Is there a gap in a qubit chain with the moves 0001 ↔ 1000, 0010 ↔ 0100 and 0110 ↔ 1010?

Each site of an infinite chain has the states |0⟩, |1⟩, and H = Σhᵢ, where hᵢ acts on 4 consecutive sites as P₁ + P₂ + P₃ + P₄, with orthogonal projectors on
P₁: |0001⟩ + |1000⟩
P₂: |0010⟩ − 2|0100⟩
P₃: 3|0110⟩ − 2|1010⟩
P₄: the span of |0011⟩, |1101⟩
Bound Δ, the infimum of the positive spectrum over all finite defects and domain walls between zero-energy states.

All bounds are rounded outwards (lower ones down, upper ones up). The percentage width comes from the printed bounds, as does the percentage after “at least”, which is rounded down.

The moves conserve the count N(1). Up to period 3, the repeating patterns on which no term acts are 0 and 1.

Upper bounds. H maps a finite defect in such patterns only to other shapes and positions of it, and any positive level among these is at least Δ (z is the Bloch phase per step, tried at ±1). A search of hundreds of defects for low levels gave these examples:
- …000 1 000… only hops, in steps of 1. On it 10H = 20 − 4z − 4z⁻¹ + 5z³ + 5z⁻³. At z = −1 this is 9/5.
- …111 000 111… only hops, in steps of 1. On it 2H = 4 + z + z⁻¹. At z = −1 this is 1.
- …111 0010 111…, …111 0100 111… and …111 01100 111… form a closed class, which stays in place. On it 65H = [[13,−26,0], [−26,202,−30], [0,−30,175]]. Here the lowest level is at most 0.144438, a root of 65x³ − 390x² + 595x − 78.

On 5 sites, h₁+h₂ splits the strings on which it acts into connected classes. Those with the lowest nonzero levels are:
00001 00010 00100 01000 10000: [[5,0,0,5,0], [0,7,−4,0,5], [0,−4,10,−4,0], [5,0,−4,13,0], [0,5,0,0,5]]/10, characteristic polynomial x(50x⁴ − 200x³ + 267x² − 134x + 19), eigenvalues 0, 0.230, 0.740, 1.26, 1.77
00011 10001 11000: [[3,1,0], [1,2,1], [0,1,1]]/2, characteristic polynomial (x − 1)(4x² − 8x + 1), eigenvalues (2 − √3)/2, 1, (2 + √3)/2
00110 01010 (and 1 more with this spectrum): [[22,−6], [−6,4]]/13, characteristic polynomial 13x² − 26x + 4, eigenvalues (13 − 3√13)/13, (13 + 3√13)/13
10110 11010: [[9,−6], [−6,17]]/13, characteristic polynomial 13x² − 26x + 9, eigenvalues (13 − 2√13)/13, (13 + 2√13)/13

On 7 sites, h₁+h₂+h₃+h₄ has these lowest classes:
the 30 strings connected to 0000111: eigenvalues 0.116, 0.168, 0.194, 0.272, …
0001111 1000111 1100011 1110001 1111000: [[3,1,0,0,0], [1,4,1,0,0], [0,1,4,1,0], [0,0,1,2,1], [0,0,0,1,1]]/2, characteristic polynomial (x − 1)(16x⁴ − 96x³ + 188x² − 128x + 15), eigenvalues 0.146, 1, 1.23, 1.94, …
0010111 0100111: [[1,−2], [−2,9]]/5, characteristic polynomial 5x² − 10x + 1, eigenvalues (5 − 2√5)/5, (5 + 2√5)/5
0110011 1001011 1010011 (and 1 more with this spectrum): [[110,0,−30], [0,13,−26], [−30,−26,137]]/65, characteristic polynomial 65x³ − 260x² + 257x − 26, eigenvalues 0.114, 1.43, 2.46
0110111 1010111: [[22,−6], [−6,4]]/13, characteristic polynomial 13x² − 26x + 4, eigenvalues (13 − 3√13)/13, (13 + 3√13)/13
1011001 1100101 1101001: [[45,0,−30], [0,13,−26], [−30,−26,137]]/65, characteristic polynomial 65x³ − 195x² + 107x − 9, eigenvalues 0.103, 0.583, 2.31

Lower bounds. Let εₘ be the least nonzero level of m consecutive terms with open ends. Terms more than 3 apart commute, so their products are ≥ 0, and ‖h‖ ≤ 1. Squaring the block and adding its translates, as Knabe did, then gives Δ ≥ (mεₘ − 3²)/(m − 3), which no length below makes positive. More flexibly, a semidefinite program makes Σᵢⱼhᵢhⱼ/(m − |i − j|) − γΣhᵢ/m + Y⊗1 − 1⊗Y ≥ 0 on the block, where Y acts on the excited states of m − 1 terms, within each class of strings that they connect. Over all translates Y cancels and only distant products are missing, so H² ≥ γH and Δ ≥ γ.
m | largest matrix | εₘ ≥ | in the class of | unknowns in Y | γ | seconds
4 | 30 | 0.1026 | 1011001 | 193 | fails (≈ −0.21) | 0.07
5 | 56 | 0.1055 | 00101110 | 832 | 0.131 | 0.4
6 | 124 | 0.1055 | 001011100 | 3535 | 0.144437 | 6
7 | 240 | 0.1055 | 0010111001 | – | not run | 0.1

What mattered at m = 5. Each version of that inequality is limited by a worst block state (uncertified), whose products at distance 0, 1, … add up to about the best γ, in units of its energy. With Y = 0 it has 1, 2, 40, 5, 52% of its energy on successive terms, whereas Y forces equal shares.
version | % of its energy in the leading parts of h | products by distance | γ
Y = 0 | P₂: 52, P₄: 42, P₃: 6 | 1.000, 0.031, −1.448, −0.089, ≈0 | none
no products beyond distance 3 | P₂: 53, P₄: 45, P₃: 2 | 1.000, −0.032, −1.217, 0.041 | none
full | P₂: 69, P₄: 29, P₃: 2 | 1.000, −0.052, −1.120, 0.032, 0.273 | 0.131

So 0.144437 ≤ Δ ≤ 0.144438, a width of under 0.001% of the upper bound. The level ε₇ ≤ 0.1056, with 50, ≈0, 50, ≈0, ≈0, ≈0, ≈0% of its energy on successive terms (averaged over its degenerate states), lies at least 26% below Δ: the ends put it inside the bulk gap.